Is the CCSD density matrix that of any state? Nitrosophosphaethyne (PCNO) with C–N at 2 Å, (10e, 10o)

The model geometry is linear, with these bond lengths in Å: C–P 1.65; C–N 1.20; N–O 1.19. From there C–N is set to 2 Å, the pieces moving rigidly. H is the Coulomb Hamiltonian of 10 electrons in the 10 natural orbitals of a ¹A₁ CASSCF/cc-pVDZ solution, with 13 inner orbitals (9 a₁, 2 b₁, 2 b₂) kept full. This finite model is defined by its integrals in double precision, and its lower bounds say nothing about the continuum.

Orbitals (C2v labels; main atomic weights):
1 (a₁): σ(N–O); O 2p 56%, N 2s 31%
2 (a₁): σ(C–N); N 2p 41%, N 2s 37%
3 (a₁): σ*(C–N); C 2s 60%, C 2p 24%
4 (b₁), 5 (b₂): π(C–P); P 3p 53%, C 2p 37%
6 (b₁), 7 (b₂): π*(N–O); N 2p 62%, O 2p 27%
8 (b₁), 9 (b₂): π*(C–P); C 2p 61%, P 3p 36%
10 (a₁): σ*(N–O); N 2p 42%, O 2p 28%

The determinant Φ with occupations |2222200000⟩ lies at −507.4836 hartree. E is H's lowest singlet eigenvalue, in millihartree (mEh) from there, and −E will be called the correlation energy. Which positivity conditions do the CCSD moments break, and does that take the CCSD energy below E?

Energy bounds are rounded outwards (lower ones down, upper ones up), and the Hartree–Fock, MP2, CCSD and CCSD(T) energies towards E. The bounds' gaps, and the percentages that follow, come from the printed numbers.

⟨H⟩ is linear in the one- and two-electron density matrices (the moments), so its minimum under conditions that every state obeys is a lower bound, here certified in interval arithmetic. The minimizing moments are called the optimum. With annihilators a, occupations n = a†a and their total N, ⟨B†B⟩ ≥ 0 for any linear combination B of monomials aa (D), a†a† (Q) or a†a (G). For aaa (T1) or a†aa (T2), the three-electron terms cancel in ⟨B†B + BB†⟩ ≥ 0. The moments are spin-invariant, and obey the sum rules ⟨X(N − 10)⟩ = ⟨XS_z⟩ = 0 for X = 1 or a†a.

Full CI (4,984 ¹A₁ functions) gives a state Ψ with the leading weights |2222200000⟩ 0.475, |2221111000⟩ 0.112, |2221210000⟩ 0.102, |2222101000⟩ 0.102, |2220220000⟩ 0.037, |2222002000⟩ 0.037. Another singlet lies only about 6.0 mEh higher, so an optimum may resemble a mixture of states more than Ψ. Ψ proves E ≤ −211.32 and is numerically exact, so a lower bound's gap to that is its own slack. MP2, CCSD (iterated from the CISD amplitudes) and CCSD(T) are floating-point values for the same H, on the restricted Hartree–Fock solution that Φ relaxes to. Its HOMO–LUMO gap is 0.22 hartree. In mEh from Φ, it lies at −13.81, MP2 at −135.59, CCSD at −187.47 and CCSD(T) at −204.44.

The CCSD moments are symmetrized matrix elements between its left (Λ) and right states. They obey the sum rules and give its energy, but since the two states differ, squares need not be positive. Like the optima, they are uncertified. In this selection, n with no arrow counts both spins, and S is an orbital's spin.
rounded mean of | Ψ | CCSD | DQG+T1+T2 | DQG
n₁ | 1.987 | 1.988 | 1.986 | 1.978
n₂ | 1.978 | 1.980 | 1.966 | 1.959
n₃ | 1.915 | 1.941 | 1.646 | 1.596
n₄ | 1.584 | 1.271 | 1.611 | 1.650
n₅ | 1.584 | 1.831 | 1.611 | 1.650
n₆ | 0.378 | 0.723 | 0.437 | 0.412
n₇ | 0.378 | 0.130 | 0.437 | 0.412
n₈ | 0.089 | 0.042 | 0.143 | 0.161
n₉ | 0.089 | 0.078 | 0.143 | 0.161
n₁₀ | 0.017 | 0.017 | 0.018 | 0.023
a†₈↑a†₈↓a₃↓a₃↑ | −0.104 | −0.105 | −0.088 | −0.131
a†₆↑a†₆↓a₄↓a₄↑ | −0.104 | −0.193 | −0.070 | −0.108
a†₈↑a†₈↓a₄↓a₄↑ | −0.085 | −0.011 | −0.110 | −0.159
S₄·S₆ | −0.180 | −0.384 | −0.133 | −0.119
S₆·S₈ | −0.012 | −0.004 | −0.032 | −0.017

An eigenvalue is the least value of a condition's mean square over B with coefficients of norm 1. For the CCSD moments:
condition | eigenvalue | its operator B
D | −0.0022 | 0.50 a₇↓a₂↑ + 0.50 a₇↑a₂↓ − 0.39 a₇↓a₃↑ − 0.39 a₇↑a₃↓ + 0.22 a₇↓a₁↑ + …
Q | −0.0012 | 0.67 a†₅↑a†₉↓ + 0.67 a†₅↓a†₉↑ + 0.17 a†₇↑a†₉↓ + 0.17 a†₇↓a†₉↑ − 0.14 a†₅↑a†₇↓ + …
G | −0.011 | 0.54 a†₅↑a₇↑ + 0.54 a†₅↓a₇↓ + 0.25 a†₅↑a₉↑ + 0.25 a†₅↓a₉↓ + 0.18 n₆↑ + …
T1 | −0.0047 | 0.47 a₇↑a₅↓a₂↑ − 0.46 a₇↓a₅↑a₂↑ − 0.36 a₇↑a₅↓a₃↑ + 0.35 a₇↓a₅↑a₃↑ + 0.25 a₅↓a₅↑a₂↑ + …
T2 | −0.016 | 0.47 a†₄↓a₆↓a₆↑ − 0.39 n₆↑a₄↑ − 0.37 n₆↓a₄↑ + 0.35 a†₆↓a₄↓a₄↑ + 0.26 n₄↓a₄↑ + …

CCSD violates D, for example on orbitals 4 [π(C–P)], 6 [π*(N–O)] and 9 [π*(C–P)]. Take B₁ = a₉↑a₄↑ and B₂ = a₉↑a₆↑.
rounded mean of | Ψ | CCSD
B₁†B₁ = n₄↑n₉↑ | 0.0278 | 0.0328
B₂†B₂ = n₆↑n₉↑ | 0.0108 | 0.0046
B₁†B₂ = n₉↑a†₄↑a₆↑ | 0.0016 | 0.0130
In the last column the cross term's size exceeds the Cauchy–Schwarz limit √(0.0328×0.0046) = 0.0123. For B = B₁ − 3B₂, ⟨B†B⟩ = 0.0328 + 9×0.0046 − 6×0.0130 = −0.0038, against 0.1154 in Ψ.

CCSD violates Q, for example on orbitals 5 [π(C–P)], 7 [π*(N–O)] and 9 [π*(C–P)]. Take B₁ = a†₇↑a†₉↑, B₂ = a†₅↑a†₉↑ and B₃ = a†₅↑a†₇↑.
rounded mean of | Ψ | CCSD
B₁†B₁ = (1−n₇↑)(1−n₉↑) = 1 − n₇↑ − n₉↑ + n₇↑n₉↑ | 0.7705 | 0.8963
B₂†B₂ = (1−n₅↑)(1−n₉↑) = 1 − n₅↑ − n₉↑ + n₅↑n₉↑ | 0.1773 | 0.0546
B₃†B₃ = (1−n₅↑)(1−n₇↑) = 1 − n₅↑ − n₇↑ + n₅↑n₇↑ | 0.0284 | 0.0306
B₁†B₂ = −(1 − n₉↑)a†₅↑a₇↑ | 0.0001 | −0.2212
B₁†B₃ = (1 − n₇↑)a†₅↑a₉↑ | −0.0029 | 0.0229
B₂†B₃ = −(1 − n₅↑)a†₇↑a₉↑ | 0.0021 | 0.0008
For B = B₁ + 4B₂ − B₃, the last column gives ⟨B†B⟩ = 0.8963 + 16×0.0546 + 0.0306 − 8×0.2212 − 2×0.0229 − 8×0.0008 = −0.0213, against 3.6255 in Ψ.

CCSD violates G, for example on orbitals 5 [π(C–P)], 7 [π*(N–O)] and 9 [π*(C–P)]. Take B₁ = a†₇↑a₅↓, B₂ = a†₇↑a₇↓ and B₃ = a†₇↑a₉↓.
rounded mean of | Ψ | CCSD
B₁†B₁ = n₅↓(1−n₇↑) = n₅↓ − n₅↓n₇↑ | 0.6625 | 0.8539
B₂†B₂ = (1−n₇↑)n₇↓ = n₇↓ − n₇↑n₇↓ | 0.1298 | 0.0527
B₃†B₃ = (1−n₇↑)n₉↓ = n₉↓ − n₇↑n₉↓ | 0.0323 | 0.0371
B₁†B₂ = (1 − n₇↑)a†₅↓a₇↓ | −0.0753 | 0.2132
B₁†B₃ = (1 − n₇↑)a†₅↓a₉↓ | 0.0001 | 0.0148
B₂†B₃ = (1 − n₇↑)a†₇↓a₉↓ | 0.0058 | −0.0035
For B = B₁ − 4B₂ − B₃, the last column gives ⟨B†B⟩ = 0.8539 + 16×0.0527 + 0.0371 − 8×0.2132 − 2×0.0148 − 8×0.0035 = −0.0290, against 3.4202 in Ψ.

CCSD violates T1, for example on orbitals 3 [σ*(C–N)], 4 [π(C–P)], 6 [π*(N–O)] and 8 [π*(C–P)]. Take B₁ = a₄↓a₄↑a₃↑, B₂ = a₆↓a₄↑a₃↑ and B₃ = a₈↓a₄↑a₃↑ (braces are anticommutators).
rounded mean of | Ψ | CCSD
{B₁†, B₁} = n₃↑n₄↑n₄↓ + (1−n₃↑)(1−n₄↑)(1−n₄↓) = 1 − n₃↑ − n₄↑ − n₄↓ + n₃↑n₄↑ + n₃↑n₄↓ + n₄↑n₄↓ | 0.6339 | 0.3507
{B₂†, B₂} = n₃↑n₄↑n₆↓ + (1−n₃↑)(1−n₄↑)(1−n₆↓) | 0.1258 | 0.2568
{B₃†, B₃} = n₃↑n₄↑n₈↓ + (1−n₃↑)(1−n₄↑)(1−n₈↓) | 0.0116 | 0.0076
{B₁†, B₂} = [n₃↑n₄↑ − (1−n₃↑)(1−n₄↑)]a†₄↓a₆↓ = −(1 − n₃↑ − n₄↑)a†₄↓a₆↓ | 0.0748 | 0.3002
{B₁†, B₃} = [n₃↑n₄↑ − (1−n₃↑)(1−n₄↑)]a†₄↓a₈↓ = −(1 − n₃↑ − n₄↑)a†₄↓a₈↓ | −0.0005 | −0.0244
{B₂†, B₃} = [n₃↑n₄↑ − (1−n₃↑)(1−n₄↑)]a†₆↓a₈↓ = −(1 − n₃↑ − n₄↑)a†₆↓a₈↓ | −0.0087 | −0.0160
For B = 5B₁ − 6B₂ + 4B₃, the last column gives ⟨B†B + BB†⟩ = 25×0.3507 + 36×0.2568 + 16×0.0076 − 60×0.3002 − 40×0.0244 + 48×0.0160 = −0.0861, against 16.4715 in Ψ.

CCSD violates T2, for example on orbitals 5 [π(C–P)], 7 [π*(N–O)] and 9 [π*(C–P)]. Take B₁ = a†₅↓a₉↑a₇↑ and B₂ = a†₇↓a₉↑a₇↑.
rounded mean of | Ψ | CCSD
{B₁†, B₁} = (1−n₅↓)n₇↑n₉↑ + n₅↓(1−n₇↑)(1−n₉↑) = n₅↓ − n₅↓n₇↑ − n₅↓n₉↑ + n₇↑n₉↑ | 0.6449 | 0.8406
{B₂†, B₂} = n₇↑(1−n₇↓)n₉↑ + (1−n₇↑)n₇↓(1−n₉↑) | 0.1216 | 0.0510
{B₁†, B₂} = −[n₇↑n₉↑ − (1−n₇↑)(1−n₉↑)]a†₇↓a₅↓ = (1 − n₇↑ − n₉↑)a†₇↓a₅↓ | −0.0735 | 0.2101
In the last column the cross term's size exceeds the Cauchy–Schwarz limit √(0.8406×0.0510) = 0.2071. For B = B₁ − 4B₂, ⟨B†B + BB†⟩ = 0.8406 + 16×0.0510 − 8×0.2101 = −0.0242, against 3.1785 in Ψ.

The lower bounds L are:
conditions | L | gap over −E | seconds
DQ | −4083.32 | 1832% | 0.2
DQG | −278.29 | 32% | 0.3
DQG+T1 | −246.23 | 17% | 0.9
DQG+T1+T2 | −224.23 | 6.1% | 7.8
Each comes with an identity ⟨H⟩ − L = a sum of squares, which holds for any moments that obey the sum rules. Split by condition, the certificates found give, in mEh:
certificate | moments | D | Q | G | T1 | T2 | rounding | ⟨H⟩ − L
DQ | Ψ | 2025.74 | 1846.25 | – | – | – | 0.01 | 3872.00
DQ | CCSD | 2040.96 | 1854.89 | – | – | – | 0.00 | 3895.85
DQG | Ψ | 13.53 | 9.56 | 43.86 | – | – | 0.02 | 66.97
DQG | CCSD | 13.46 | 11.70 | 65.66 | – | – | 0.00 | 90.82
DQG+T1 | Ψ | 3.18 | 2.74 | 12.67 | 16.31 | – | 0.01 | 34.91
DQG+T1 | CCSD | 4.07 | 4.48 | 28.22 | 21.99 | – | 0.00 | 58.76
DQG+T1+T2 | Ψ | 0.79 | 0.60 | 2.19 | 2.36 | 6.95 | 0.02 | 12.91
DQG+T1+T2 | CCSD | 1.38 | 2.12 | 9.08 | 2.80 | 21.36 | 0.02 | 36.76

CCSD is at least 23.85 mEh above E (about 11% of −E), although no state has its moments. CCSD(T) is at least 6.88 mEh above E (about 3.3% of −E). MP2 is at least 75.73 mEh above E (about 36% of −E).